The 5gγ level of BHe⁶⁺ at R = 8 bohr

An electron in ℝ³ has H = −½Δ − 5/r_A − 2/r_B in atomic units, with A and B fixed 8 apart. In ξ = (r_A+r_B)/8 and η = (r_B−r_A)/8, 5gγ has axial angular momentum m = 4, no node in ξ and no node in η. We enclose the 5gγ eigenvalue E.

Bounds are rounded outwards (lower ones down, upper ones up). Gaps and percentages come from the printed numbers, unless stated otherwise.

At R = 0 the level is the 5g state of charge 7, at −49/50. At large R, 5gγ becomes A's n = 5 parabolic state with n₁ = 0, n₂ = 0, at −1/2.

With E = −(1/32)p², 2r_Ar_B(H−E) splits into
X = −∂(ξ²−1)∂ + 16/(ξ²−1) + p²(ξ²−1) − 56ξ on ξ > 1 and Y = −∂(1−η²)∂ + 16/(1−η²) + p²(1−η²) − 24η on |η| < 1.
Let α be X's lowest eigenvalue, and β Y's lowest. Both grow with p, and they cancel at the p of 5gγ. So any p and λ with α ≥ λ ≥ −β prove E ≥ −(1/32)p², and the reverse inequalities prove the reverse.

For a lower bound take p = 4.83 and λ = −33, and put ν = 56/2p = 400/69 and x = 9.66(ξ−1). Expand in Laguerre functions, f = x² e^(−x/2) Σ cₖLₖ⁽⁴⁾(x), whose squared norms go as the binomials C(k+4,4). X is the diagonal 19.32(k+5/2) − ν(ν−1) − 56, plus D†D with D = x d/dx + x/2 − 331/69, minus 77.28/(x+19.32). D†D is a sum of squares that link neighbouring k. The last term is −4 plus more squares, since f²x/(x+19.32) is the minimum of (f−d)² + xd²/19.32 over a second series d with coefficients dₖ. Dropping the squares that reach k ≥ 2 can only lower X + 33. It leaves a diagonal tail ≥ 32.1 and this form, exact in the proof and rounded here:
−6.509c₀² + 64.05c₁² + (2.797c₀ + 5c₁)² + 4(c₀ − d₀)² + 20(c₁ − d₁)² + 1.035(d₀ − d₁)².
Gaussian elimination, here and below on the exact form, gives the pivots 5.04 (d₀), 2.14 (c₀), 20.5 (d₁), 7.10 (c₁). Each negative one counts an eigenvalue under λ, and with no negative pivot, α ≥ −33.

On series Σ (2l+1)uₗPₗ⁽⁴⁾(η) of associated Legendre functions, Y − 33 has the form Σ C(l+4,8)[(2l+1)(l²+l−57)uₗ² + 24(l+5)(uₗ−uₗ₊₁)² + 23.3289(l+5)(l+6)(uₗ−uₗ₊₂)²/(2l+3)]. Dropping the squares that reach l ≥ 10 leaves a tail ≥ 53 and this symmetric 6×6 band matrix:
l | diagonal | to l+1 | to l+2 | pivot
4 | 73.87 | −216 | −190.9 | 73.9
5 | 1480 | −2160 | −1777 | 848
6 | 14694 | −11880 | −9238 | 5489
7 | 94024 | −47520 | −35323 | 34031
8 | 337423 | −154440 | – | 147196
9 | 996712 | – | – | 586566
With no negative pivot, β ≥ 33 and E ≥ −(1/32)(4.83)² ≥ −0.730.

For an upper bound keep every square, but set the coefficients with k ≥ 2 or l ≥ 10 to zero, which can only raise α and β. At p = 4.79, λ = −33.1 and ν = 2800/479, X + 33.1 gives
−7.324c₀² + 59.18c₁² + (2.846c₀ + 5c₁)² + 5(1.846c₁)² + 4(c₀ − d₀)² + 20(c₁ − d₁)² + 1.044(d₀ − d₁)² + 6.263d₁²,
which is about −3.4 at (d₀, c₀, d₁, c₁) = (6, 8, −1, −1), so α < −33.1. Y − 33.1 gives Σ C(l+4,8)[(2l+1)(l²+l−57.1)uₗ² + 24(l+5)(uₗ−uₗ₊₁)² + 22.9441(l+5)(l+6)(uₗ−uₗ₊₂)²/(2l+3)], which is about −175610 at (u₄, u₅, u₆, u₇, u₈, u₉) = (500, 136, 34, 8, 2, 0). So β < 33.1 and E < −0.717.

Keeping N Laguerre and L Legendre terms, and tuning p, gives these bounds on E. The spreads are the distances between the two bounds on α, and on β, at the true p.
N | L | α spread | β spread | lower | upper | gap/(−E) | time
0 | 0 | – | – | −1.73 | none | – | 4 ms
2 | 2 | 0.3 | 32 | −1.40 | −0.68 | 100% | 8 ms
2 | 4 | 0.3 | 8 | −0.864 | −0.717 | 20% | 8 ms
2 | 6 | 0.3 | 0.1 | −0.7253 | −0.7199 | 0.75% | 6 ms
3 | 8 | 0.001 | 0.0007 | −0.720781 | −0.720758 | 0.0032% | 8 ms
4 | 10 | 1×10⁻⁷ | 2×10⁻⁶ | −0.720762246 | −0.720762220 | 3.6×10⁻⁶% | 7 ms
The first row, with no squares, solves 10p + 28/p − 784/p² = 64. With long cuts but one whole group of squares omitted, the bound is −1.10 without p²(1−η²) (53% too low), −0.929 without 24(1−η) (29% too low), −0.787 without D†D (9.2% too low) and −0.733 without the differences of the dₖ (1.7% too low).

Uncertified, the eigenfunctions of X and Y for 5gγ have ⟨ξ⟩ = 1.670, ⟨ξ²⟩ = 2.873, ⟨η⟩ = 0.481 and ⟨η²⟩ = 0.282. So ⟨1/r_A⟩ = (1/4)(1.670 + 0.481)/(2.873 − 0.282) = 0.208, ⟨1/r_B⟩ = (1/4)(1.670 − 0.481)/(2.873 − 0.282) = 0.115. Their unrounded values give ⟨−½Δ⟩ = 0.546 and, by the virial theorem, dE/dR = 0.022.

Changing the number of ξ nodes from 0, cuts that reach a gap of 0.01% before rounding give:
level | ξ, η nodes | p | N | L | E
5gγ | 0, 0 | 4.8 | 3 | 8 | [−0.72079, −0.72075]
6gγ | 1, 0 | 4.1 | 5 | 7 | [−0.52603, −0.52600]
7gγ | 2, 0 | 3.6 | 6 | 7 | [−0.40085, −0.40083]
8gγ | 3, 0 | 3.2 | 7 | 6 | [−0.31555, −0.31551]
9gγ | 4, 0 | 2.9 | 9 | 6 | [−0.25476, −0.25474]
Written as −49/(2(n−δ)²), their midpoints have the quantum defects δ ≈ −0.830, −0.825, −0.818, −0.812 and −0.807.